Second-order bounds on the dipole moment μ_z of LiNC

LiNC is linear, in the order Li–N–C along z. It has Li–N = 1.75 Å and N–C = 1.18 Å. Ĥ is the Coulomb Hamiltonian of 10 electrons (6 more are frozen) in 9 orbitals: 4σ² 5σ² 1π⁴ 6σ² of Hartree–Fock (RHF) in cc-pVDZ, and the span of their 4 most occupied MP2 natural virtuals. Its rounded integrals define a finite-basis problem, not the continuum one. Energies are in Eh, with totals counted from E(RHF) = −99.792 Eh. The Fock levels are 4σ −1.140 (58% on N), 5σ −0.598 (76% on N), 1π −0.407 (65% on N), 6σ −0.394 (84% on C), 2π 0.425 (65% on C), 7σ 0.716 and 8σ 1.209 (56% on C). Percentages are uncertified weights of orbitals on atoms and, below, of vectors in excitations i → a of the RHF determinant (only the largest are listed).

ψ is the lowest of 1436 ¹A₁ states (in C₂v), and A is the dipole moment μ_z, Σqz over all charges q, about the centre of nuclear charge (in D). Operators are projected on these states. Enclose ⟨A⟩ in ψ with a width quadratic in the error of the trial states φ: the normalized Møller–Plesset wavefunctions through a given order. A sharp floor under the second level may be used. Bounds are rounded outwards. Widths are taken from the printed bounds; other table entries, intermediate steps and diagnostics use unrounded values.

As exceptions, shares of the width and ratios quoted in the text come from the printed numbers. The bound s on the sine of φ's angle to ψ is rounded up.

The one-electron matrix of A has the rounded eigenvalues −7.48, −4.63 (×2), −3.81, −0.83, 0.7 (×2), 1.49, 3.13, and the frozen electrons add 8.77. Filling the unrounded ones from either end with 5 pairs gives A₋ = −34 ≤ A ≤ A₊ = 19.2. The second ¹A₁ level (95% 1π → 2π), rounded down, is β = 0.311. A verified Cholesky factorization of Ĥ − β plus a rank-one term proves that only ψ lies below it (this step needs the whole matrix, and is not timed below). Let E and a be the means in φ, r = (Ĥ − E)φ, σ = ‖r‖ and f = (A − a)φ. By Temple and Eckart, the sine of φ's angle to ψ is at most s = σ/√(σ² + (β − E)²).

For x ⊥ φ, subtracting [Ĥ, |x⟩⟨φ| − |φ⟩⟨x|] from A leaves ⟨A⟩ unchanged since ψ is an eigenstate (the hypervirial theorem). In φ, the mean becomes a′ = a − 2⟨r, x⟩ and the spread ρ = ‖f − Kx‖, where K is Ĥ − E projected off φ. Splitting ψ along and across φ then puts ⟨A⟩ between a′ ∓ 2sρ + s²(A∓ − a′ ∓ 2σ‖x‖), and solving Kx ≈ f removes the term linear in s.

Order 4 has E = −0.1304 and σ = 0.01602, so s = 0.01602/√(0.01602² + 0.4414²) ≈ 0.0363. It has a = −8.8305, ‖f‖ = 4.767 and ⟨r, f⟩ = −0.00714. On f, K has mean 0.98476 and root mean square 1.0731, so the best multiple is x = (0.98476/1.0731²) f = 0.855 f, with ρ = 4.767×√(1 − (0.98476/1.0731)²) ≈ 1.89. With x minimizing ρ among m vectors f, Kf, …:
m | ms | ρ | ‖x‖ | a′ | 2sρ | lower | upper
0 | – | 4.77 | 0 | −8.8305 | 0.346 | −9.21 | −8.44
1 | 9 | 1.89 | 4.08 | −8.8183 | 0.137 | −8.99 | −8.64
2 | 21 | 0.928 | 5.30 | −8.8185 | 0.0673 | −8.92 | −8.71
4 | 37 | 0.329 | 5.80 | −8.8174 | 0.0239 | −8.88 | −8.75
8 | 57 | 0.0323 | 5.92 | −8.8181 | 0.00234 | −8.854 | −8.778
16 | 86 | 0.000236 | 5.92 | −8.8181 | 1.72×10⁻⁵ | −8.852 | −8.781

At m = 8 the bounds are −8.8181 − 0.00234 − 0.00132×(25.18 + 0.19) and −8.8181 + 0.00234 + 0.00132×(28.02 + 0.19). The two terms in ρ are then 6.2% of the width, against 90% at m = 0. The last x is 73% 1π → 2π, 12% 5σ → 7σ and 4.4% 1π³ → 2π³, and its largest contributions to a′ − a are 0.036 (1π → 2π), −0.0088 (1π³ → 2π³) and −0.0068 (5σ → 7σ).

Diagonalization gives −8.818314, from which these errors are counted. Each row uses the first m within 15% of its best width, and the last column divides its width by 0.207, the distance from RHF's −8.611 to the uncertified true −8.818 (A₋ or A₊ marks a bound no better than that):
φ | dimension | σ | s | error of a | of the last a′ | width at m = 0 | m used | lower | upper | relative width
RHF | 1 | 0.544 | 0.869 | 0.21 | 0.011 | 53 | 0 | A₋ | A₊ | 260
order 1 | 78 | 0.236 | 0.484 | 0.073 | 0.012 | 23 | 4 | −16 | −1 | 72
order 2 | 751 | 0.0837 | 0.188 | −0.056 | 0.0043 | 5.6 | 8 | −9.8 | −7.7 | 10
order 3 | 1380 | 0.0361 | 0.0817 | 0.032 | 0.00059 | 2.0 | 8 | −9.00 | −8.62 | 1.8
order 4 | 1436 | 0.0160 | 0.0363 | −0.012 | 0.00017 | 0.77 | 8 | −8.854 | −8.778 | 0.37
order 6 | 1436 | 0.00288 | 0.00653 | −0.00070 | 5.9×10⁻⁶ | 0.14 | 16 | −8.8194 | −8.8171 | 0.011
order 8 | 1436 | 0.000515 | 0.00117 | 0.00024 | 1.9×10⁻⁷ | 0.024 | 16 | −8.818350 | −8.818275 | 0.00036

For RHF the commutator gains less than 15%. From order 1 to order 8, s falls 410-fold, the plain width 960-fold and the corrected one 200000-fold. The RHF value, −8.6111383, is first excluded by order 3, and order 8 proves that correlation in this space lowers ⟨A⟩ by 0.207136 to 0.207212 D. ⟨A⟩ is negative, as order 1 is the first to prove, so that the C end is the negative one. Of the uncertified shift, −0.207, changes of occupation (chiefly 5σ −0.020, 1π −0.091, 6σ −0.015, 2π +0.103 and 8σ +0.018) supply −0.139. The other −0.068 is off-diagonal, A_pq times the density matrix, with its largest terms from 1π–2π (4×2.50×(−0.0142) ≈ −0.14), 6σ–8σ (2×1.48×0.0143 ≈ 0.042) and 6σ–7σ (2×0.664×0.0212 ≈ 0.028).

Changing N–C from 1.18 Å, with new orbitals, order 8 gives:
N–C | RHF | range | s | m | ρ | a′ | lower | upper
1.00 Å | −9.21 | [−34.3, 15.9] | 0.00041 | 16 | 0.00011 | −9.3206282 | −9.3206323 | −9.3206240
1.40 Å | −7.71 | [−36.7, 23.4] | 0.030 | 8 | 0.045 | −8.139 | −8.168 | −8.108
1.60 Å | −6.83 | [−39.6, 27] | 0.76 | 2 | 2.1 | −7 | −32 | 18
1.90 Å | −5.42 | [−43.6, 31.9] | no bound | – | – | – | – | –